8 + 6 unequal charges on the sphere S² with the logarithmic repulsion −ln r

14 classical particles lie on the unit sphere in ℝ³: 8 of kind A with charge q = 1 and 6 of kind B with charge q = 2. A pair at chord distance r has the energy qq′ times −ln r. Enclose the lowest total energy E₀.

Bounds are rounded outwards (lower ones down, upper ones up). Unless stated otherwise, gaps come from the printed bounds, and shares of the gap are rounded so that they add up.

With t = x·y = 1 − r²/2, two unit charges have f(t) = −½ ln(2 − 2t). The zonal polynomials of S² are P₁ = t, P₂ = (3t² − 1)/2, P₃ = (5t³ − 3t)/2, P₄ = (35t⁴ − 30t² + 3)/8, … By the addition theorem, Σ_ij z_i z_j P_k(t_ij) ≥ 0 for any weights z.

First take z = q. Then any h = Σ c_k P_k ≤ f with c₁, c₂, … ≥ 0 gives E₀ ≥ [400c₀ − 32h(1)]/2, as Σq = 20 and Σq² = 32. That is the Delsarte–Yudin problem for M = 25/2 ≈ 12.5 equal particles. If their low multipoles vanished, a particle's partners would have Σ t^j = M⟨t^j⟩ − 1, with the uniform average ⟨t^j⟩, that is −1, 3.1667, −1, 1.5, −1, 0.7857, … The best h of degree m touches f at the nodes t of their Gauss or Radau rule, with weights w, and proves 16 Σ w f. The table uses the unrounded t and w.
m | t (w) | f(t) | lower bound
1 | −2/23 (11.5) | −0.3883 | −71.5
2 | −1 (2.8), 0.206 (8.7) | −0.6931, −0.2310 | −63.19
3 | −0.636 (5.41), 0.401 (6.09) | −0.5927, −0.09053 | −60.13
4 | −1 (1.08), −0.432 (5.3), 0.463 (5.12) | −0.6931, −0.5261, −0.03582 | −59.527
5 | −0.936 (1.49), −0.390 (5.01), 0.469 (5) | −0.6769, −0.5113, −0.02982 | −59.489

A single h touches f at the same t for all pairs, whatever their charges. Instead give pairs of the kinds a and b their own h_ab = c_ab + Σ G_k[a, b] P_k ≤ f. If the matrices G_k are positive semidefinite, each multipole term T_k = ½ Σ_ij q_i q_j G_k[a_i, a_j] P_k(t_ij) is nonnegative, and E is a constant plus Σ_pairs qq′(f − h_ab) + Σ T_k. A certificate of degree 4, checked in interval arithmetic, is
h_AA = −0.231058 + 0.65636 P₁ + 0.27594 P₂ + 0.12481 P₃ + 0.04314 P₄
h_AB = −0.237558 + 0.63003 P₁ + 0.24269 P₂ + 0.09214 P₃ + 0.02389 P₄
h_BB = −0.246538 + 0.60476 P₁ + 0.21345 P₂ + 0.06853 P₃ + 0.01323 P₄
The G_k pass an exact positivity test, with determinants 2.5×10⁻⁶, 9.6×10⁻⁷, 6.3×10⁻⁵, 1.0×10⁻⁸. The constant is qq′c_ab for each pair, less ½q² Σ_k G_k[a, a] for each particle:
E₀ ≥ 28 × (−0.231058) + 96 × (−0.237558) + 60 × (−0.246538) − 4 × 1.10025 − 12 × 0.89997 = −59.268112.

Semidefinite programs give the best certificates. The middle columns are the dual optimum's nearest shell with at least 0.05 partners, as t (partners), and are uncertified.
degree | A around A | A around B | B around B | lower bound | seconds
1 | −0.019 (7) | −0.076 (8) | −0.136 (5) | −71.4 | 0.07
2 | 0.304 (5.88) | 0.221 (5.61) | 0.131 (4.07) | −63.08 | 0.09
4 | 0.626 (3.2) | 0.478 (3.21) | 0.32 (2.82) | −59.267 | 0.1
5 | 0.676 (2.22) | 0.491 (3.57) | 0.306 (2.57) | −59.1322 | 0.2
6 | 0.664 (2.15) | 0.504 (3.54) | 0.317 (2.38) | −59.1066 | 0.3
10 | 0.659 (2.27) | 0.508 (3.35) | 0.34 (2.3) | −59.0841 | 0.4
18 | 0.659 (2.25) | 0.508 (3.38) | 0.34 (2.28) | −59.0839 | 0.7

The best of 800 numerical descents (point group C2) has its nearest pairs in these ranges (up to four in a row).
pairs | t (partners) | energy of all such pairs
A around A | 0.7 to 0.61 (2.75), 0.55 (0.5), 0.15 (0.5), −0.02 to −0.04 (1.75) | −4.2967
A around B | 0.58 (0.33), 0.52 to 0.42 (2), −0.01 (0.33), −0.12 (0.33) | −35.8913
B around B | 0.37 to 0.31 (3), −0.5 (0.67), −0.59 to −0.65 (1), −0.93 (0.33) | −18.8584
So −59.0839 ≤ E₀ ≤ −59.0464. Relative to the correlation energy (the 23.51 saved over random positions), the gap is 1.9% with a single h of degree 5, and with matrices 53% at degree 1, 17% at 2, 0.94% at 4, 0.36% at 5, 0.26% at 6, 0.16% at 10 and 0.16% at 18.

From unrounded values, the last gap comes from f − h on AB pairs (25%), f − h on AA pairs (19%), T₆ (16%), T₈ (8%) and other terms, each no larger (32% in all). In the degree-18 certificate, the top eigenvectors of G₁, G₂, …, times the charges, weight a B 1.9, 1.69, 1.37, 0.93, 0.33 times as much as an A, against the charge ratio 2.